Inner projections for two particles on a sphere around a magnetic monopole, with softened dipolar repulsion

Two charged particles on a sphere that is pierced evenly by six flux quanta have H = ½(π₁² + π₂²) + V, with V = 20/(1 + r³) along the chord r, for unit radius. The π are kinetic momenta, every Landau level is kept, and there is no Zeeman term. E is the lowest level with total angular momentum 0, whose states are spatially symmetric.

Bounds are rounded outwards (lower ones down, upper ones up). Gaps come from the printed numbers.

Write the state as f(r) times the free state in the lowest Landau level. On f, H = 3 + K + V, and means ⟨…⟩ have the weight r¹³ on [0, 2]. Here Krᵏ = ¼k(k + 14) rᵏ − k(k + 12) rᵏ⁻², so Kr² = −28 + 8r² and Kr³ = −45r + (51/4)r³. Its levels are 0, 8, 18, … ⟨Krᵏ⟩ = 0 and ⟨r⟩ = 28/15 give ⟨r²⟩ = 7/2, ⟨r³⟩ = 112/17, ⟨r⁴⟩ = 112/9, ⟨r⁵⟩ = 448/19, ⟨r⁶⟩ = 224/5, ⟨r⁷⟩ = 256/3, ⟨r⁸⟩ = 1792/11 and ⟨r⁹⟩ = 7168/23.

Schwarz's inequality gives V ≥ |g⟩⟨g|/⟨g²/V⟩ for any g. Choosing g = (K − ε)f makes this weaker repulsion solvable: it lifts as many of K's levels above ε as the quadratic form G = ⟨fg⟩ + ⟨g²/V⟩ has negative directions. Try f = 1, with Kf = 0 and 1/V = (1 + r³)/20:
⟨(1 + r³)f²⟩ = ⟨1 + r³⟩ = 1 + 112/17 = 129/17.
So G = (129/340)ε² − ε, negative from 0 to 2.636. Hence E − 3 ≥ 2.635.

At ε = 2.686, one level must be lifted:
f = 1 + 0.85r² − 0.17r³
g = −26.486 + 7.65r + 4.5169r² − 1.71088r³
⟨fg⟩ ≈ ⟨−26.486 + 7.65r − 17.9962r² + 9.29424r³ + 2.538865r⁴ − 2.222121r⁵ + 0.2908496r⁶⟩ ≈ −21.7305
⟨g²/V⟩ ≈ ⟨35.07541 − 20.26179r − 9.0373363r² + 43.062275r³ − 20.550494r⁴ − 9.8101237r⁵ + 8.1332208r⁶ − 0.28870392r⁷ − 0.77278739r⁸ + 0.14635552r⁹⟩ ≈ 21.7254.
G ≈ −0.0051 < 0, so E − 3 ≥ 2.686. Bazley's projection on 1, 2, 4 and 8 of K's eigenfunctions gives 2.635, 2.68571, 2.68665315 and 2.686653462.

Building f from the first n of 1, r², r³, …, with Rayleigh–Ritz in the same, encloses E − 3. Gaps are relative to V's shift of this level, about 2.69.
n | lower | upper | gap | time
2 | 2.6857 | 2.6870 | 0.048% | 10 ms
3 | 2.6866472 | 2.6866545 | 0.00027% | 10 ms
4 | 2.68665327 | 2.68665350 | 8.6×10⁻⁶% | 20 ms
6 | 2.6866534605 | 2.6866534629 | 8.9×10⁻⁸% | 20 ms
So, with Bazley's lower bound, 5.686653462 ≤ E ≤ 5.6866534629.